A Landau-level droplet of six bosons at L = 32 with Gaussian repulsion: bounds from smaller clusters

Six bosons in the plane are restricted to one Landau level, with orbitals of angular momentum 0, 1, 2, … and total angular momentum L = 32, which leaves 1,540 states. A pair of relative angular momentum m (even) has the energy V_m = (9/10)^m, as for a Gaussian potential in the lowest level. Bound the least interaction energy E.

Bounds are rounded outwards (lower ones down, upper ones up), the certificate's constant down, and the first term of each S(x) up. Gaps come from the printed numbers.

The energy is Σ V_m n_m, where n_m ≥ 0 is the mean number of pairs with that m, so conditions on the n_m bound it from below. The m of the 15 pairs sum to 6/2 times the part of L that isn't in the centre of mass, so Σ m n_m ≤ 6·32/2 = 96, a mean m ≤ 32/5. The optimum, on the convex hull of V_m, is n₆ = 12 and n₈ = 3, with V₆ ≈ 0.5314 and V₈ ≈ 0.4305, so E ≥ 12·0.5314 + 3·0.4305 → 7.66.

The guiding-centre structure factor at wave number √x is a mean square. Averaged over directions, that says S(x) = 3 exp(x/2) + Σ n_m L_m(x) ≥ 0, with Laguerre's L_m. With the first term rounded up, that optimum has S(0.5) ≈ 3.86 + 12·(−0.504) + 3·(−0.498) ≈ −3.7. Imposing it at 19 points up to x = 5 gives 8.06, at n₀ ≈ 2.42, n₆ ≈ 2.31 and n₈ ≈ 10.27 (rounded afterwards). The rounded certificate is V_m ≥ 0.891 − 0.0508 m + 0.109 L_m(0.5) for m = 0, 2, …, 32, so E ≥ 15·0.891 − 0.0508·96 − 0.109·3.86 ≥ 8.06.

Clusters give another bound. Let e_k(M) be the least energy of k particles with angular momentum M. Any k of the six have the same energy per pair as the whole, and a mean internal M ≤ 32(k − 1)/5, so the lower convex hull of e_k over all M ≤ 32 bounds that energy. Only M near the mean are listed, but the hull also takes in the others, bounded by diagonalization or by the hull for k − 1.
k = 3, mean M ≤ 64/5: for M = 8 to 17, e₃ ≥ 2.0283, 1.8906, 1.8745, 1.7533, 1.6209, 1.6209, 1.5152, 1.3897, 1.3897, 1.3093. The hull rests on M = 12 and 15, so E ≥ (15/3)·[(11/15)·1.6209 + (4/15)·1.3897] ≥ 7.79.
k = 4, mean M ≤ 96/5: for M = 15 to 24, e₄ ≥ 3.6907, 3.5473, 3.4957, 3.3779, 3.2611, 3.1273, 3.1047, 2.9939, 2.8878, 2.7622. The hull rests on M = 16 and 20, so E ≥ (15/6)·[(1/5)·3.5473 + (4/5)·3.1273] ≥ 8.02.
k = 5, mean M ≤ 128/5: for M = 21 to 30, e₅ ≥ 6.0703, 5.9339, 5.792, 5.6745, 5.5186, 5.4411, 5.3232, 5.1959, 5.0922, 4.9474. The hull rests on M = 25 and 30, so E ≥ (15/10)·[(22/25)·5.5186 + (3/25)·4.9474] ≥ 8.17.

From above, the best single configuration, in the orbitals 2¹ 6⁵ (exponents are occupations), has n₀, n₂, …, n₁₄ ≈ 3.35, 1.86, 2.59, 1.60, 2.12, 1.23, 2.26, 0 and, from all its unrounded n_m, E ≤ 9.38. Diagonalization gives 1.56, 1.51, 2.57, 2.71, 3.16, 1.48, 1.32, 0.40 and E ≤ 8.30.
bound | largest matrix | E ≥ | gap/8.30 | time
pairs | 1 | 7.66 | 7.7% | –
pairs and S(x) | 1 | 8.06 | 2.9% | 7 ms
k = 3 | 33 | 7.79 | 6.1% | 20 ms
k = 4 | 270 | 8.02 | 3.4% | 90 ms
k = 5 | 831 | 8.17 | 1.6% | 0.9 s

For L = 29 to 34, the best of these methods, rerun at each L, put E in [8.63, 8.74], [8.47, 8.55], [8.31, 8.45], [8.17, 8.30], [8.03, 8.15], [7.90, 8.01]. So it falls strictly on reaching L = 30, 31, 32, 33 and 34, where the lowest state can't be a centre-of-mass excitation.